Local energies of the spin-½ XXZ comb with a field along z

Each cell n ∈ ℤ has spins aₙ and bₙ of length ½ (ħ = 1), and

H = Σₙ [−(aˣₙaˣₙ₊₁ + aʸₙaʸₙ₊₁) − 2 aᶻₙaᶻₙ₊₁ + aˣₙbˣₙ + aʸₙbʸₙ + 2 aᶻₙbᶻₙ − 0.25 (aᶻₙ + bᶻₙ)].

Bound the ground-state energy per cell, e, by Barta's inequality with Jastrow functions.

Bounds are rounded outwards (lower ones down, upper ones and ⟨H⟩ up), but a fraction's decimal after ≈ is rounded to the nearest. Gaps come from the printed bounds.

Turning every aₙ by π about z leaves no positive off-diagonal element. The ground state is then nonnegative, so for any ψ > 0, e is an average of the local energy Hψ/ψ per cell over configurations, and at least its minimum. A pattern lists the sites in the order a₁, b₁, a₂, … and repeats.

For ψ = 1 the local energy is −0.25 on ↑↑, −1.5 on ↑↓, 0.25 on ↓↓, −0.875 on ↑↑↑↓, −13/12 on ↑↑↑↓↑↓ and −7/6 on ↑↓↑↓↓↑, and a search of all patterns finds nothing lower than −1.5.

For ψ = Πₙ u^(2 aᶻₙbᶻₙ) v^(2 bᶻₙaᶻₙ₊₁), lowering aᶻₙ and raising aᶻₙ₊₁ multiplies ψ by u^(−2bᶻₙ + 2bᶻₙ₊₁) v^(−2bᶻₙ₋₁ + 2bᶻₙ); lowering aᶻₙ and raising bᶻₙ, by v^(−2bᶻₙ₋₁ + 2aᶻₙ₊₁) (with the values before the move).

pattern | local energy | at u = 3/7, v = 5/7
↑↑ | −0.25 | −0.2500
↑↓ | −1 − 0.5v² | −1.2551
↓↓ | 0.25 | 0.2500
↑↑↑↓ | −0.875 | −0.8750
↑↓↓↑ | −0.5(v⁻² + u²v⁻²) | −1.1600
↑↑↑↓↓↓ | 1/3 − (1/6)u⁻² − (1/3)v⁻² | −1.2274

Each piece of the local energy depends on at most five consecutive spins, so a configuration is a path through overlapping words, and the lowest is a cycle. The table shows a few, including the lowest from a search of them all, the pattern ↑↓, so e ≥ −123/98 ≈ −1.2551.

For ψ = Πₙ u^(2 aᶻₙbᶻₙ) v^(2 aᶻₙaᶻₙ₊₁) w^(2 bᶻₙaᶻₙ₊₁) t^(2 bᶻₙbᶻₙ₊₁), lowering aᶻₙ and raising aᶻₙ₊₁ multiplies ψ by u^(−2bᶻₙ + 2bᶻₙ₊₁) v^(−2aᶻₙ₋₁ + 2aᶻₙ₊₂) w^(−2bᶻₙ₋₁ + 2bᶻₙ); lowering aᶻₙ and raising bᶻₙ, by v^(−2aᶻₙ₋₁ − 2aᶻₙ₊₁) w^(−2bᶻₙ₋₁ + 2aᶻₙ₊₁) t^(2bᶻₙ₋₁ + 2bᶻₙ₊₁).

pattern | local energy | at u = 5/12, v = 14/15, w = 6/7, t = 11/8
↑↑ | −0.25 | −0.2500
↑↓ | −1 − 0.5v⁻²w²t⁻² | −1.2230
↓↓ | 0.25 | 0.2500
↑↑↑↓ | −0.625 − 0.25v⁻²t² | −1.1676
↑↓↓↑ | −0.5(v²w⁻²t² + u²v²w⁻²) | −1.2238
↑↑↓↓↓↑↑↓ | −0.125(u⁻²v⁻²w² + w⁻²t² + t² + u²v⁻²w⁻²) | −1.1992

With words of seven spins, the search finds no cycle below the pattern ↑↓↓↑, so e ≥ −1.2238.

A matrix-product state of bond dimension 32 gives e ≤ −1.149. Each row below optimizes one factor for every product of z components of its type, but for the conserved total, whose factor affects only ⟨H⟩ and is tuned for that. Distances count places in the order above. The factors printed above were simplified, so a row of the same type can do better. A gap is the distance to −1.149 as a fraction of |e| ≈ 1.149.

products | factors | e ≥ | gap | some lowest patterns | ⟨H⟩ in ψ | time without ⟨H⟩
one site | 1 | −1.5 | 31% | ↑↓, ↓↑ | −0.531 | 0.01 s
pairs, distance ≤ 1 | 3 | −1.240 | 7.9% | ↑↓, ↓↑, ↑↓↓↑ | −0.950 | 0.01 s
pairs, distance ≤ 2 | 5 | −1.223 | 6.4% | ↑↓, ↓↑, ↑↓↓↑ | −0.956 | 0.02 s
pairs, distance ≤ 3 | 7 | −1.185 | 3.1% | ↑↓, ↓↑, ↑↑↓↓ | −1.013 | 0.02 s
pairs, distance ≤ 4 | 9 | −1.182 | 2.9% | ↑↓, ↓↑, ↑↑↓↓ | −0.943 | 0.07 s
pairs, distance ≤ 5 | 11 | −1.174 | 2.2% | ↑↓, ↓↑, ↑↑↓↓ | −1.038 | 0.3 s
pairs, distance ≤ 6 | 13 | −1.172 | 2.0% | ↑↓, ↓↑, ↑↓↓↑↓↑ | not computed | 1 s
degree ≤ 4, distance ≤ 2 | 7 | −1.223 | 6.4% | ↑↓, ↓↑, ↑↓↓↑ | −0.956 | 0.03 s
degree ≤ 4, distance ≤ 3 | 15 | −1.181 | 2.8% | ↑↓, ↓↑, ↑↓↓↑ | −1.076 | 0.2 s

So local energies and that state give −1.172 ≤ e ≤ −1.149. The lower bound comes from the optimized factors of the row “pairs, distance ≤ 6”, by a separate certificate that is not printed. For comparison, locally translation-invariant density matrices on eight spins give e ≥ −1.165 (0.2 s), a gap of 0.016, which is 1.4 times narrower than the 0.023 of local energies. Altogether, with those density matrices, −1.165 ≤ e ≤ −1.149.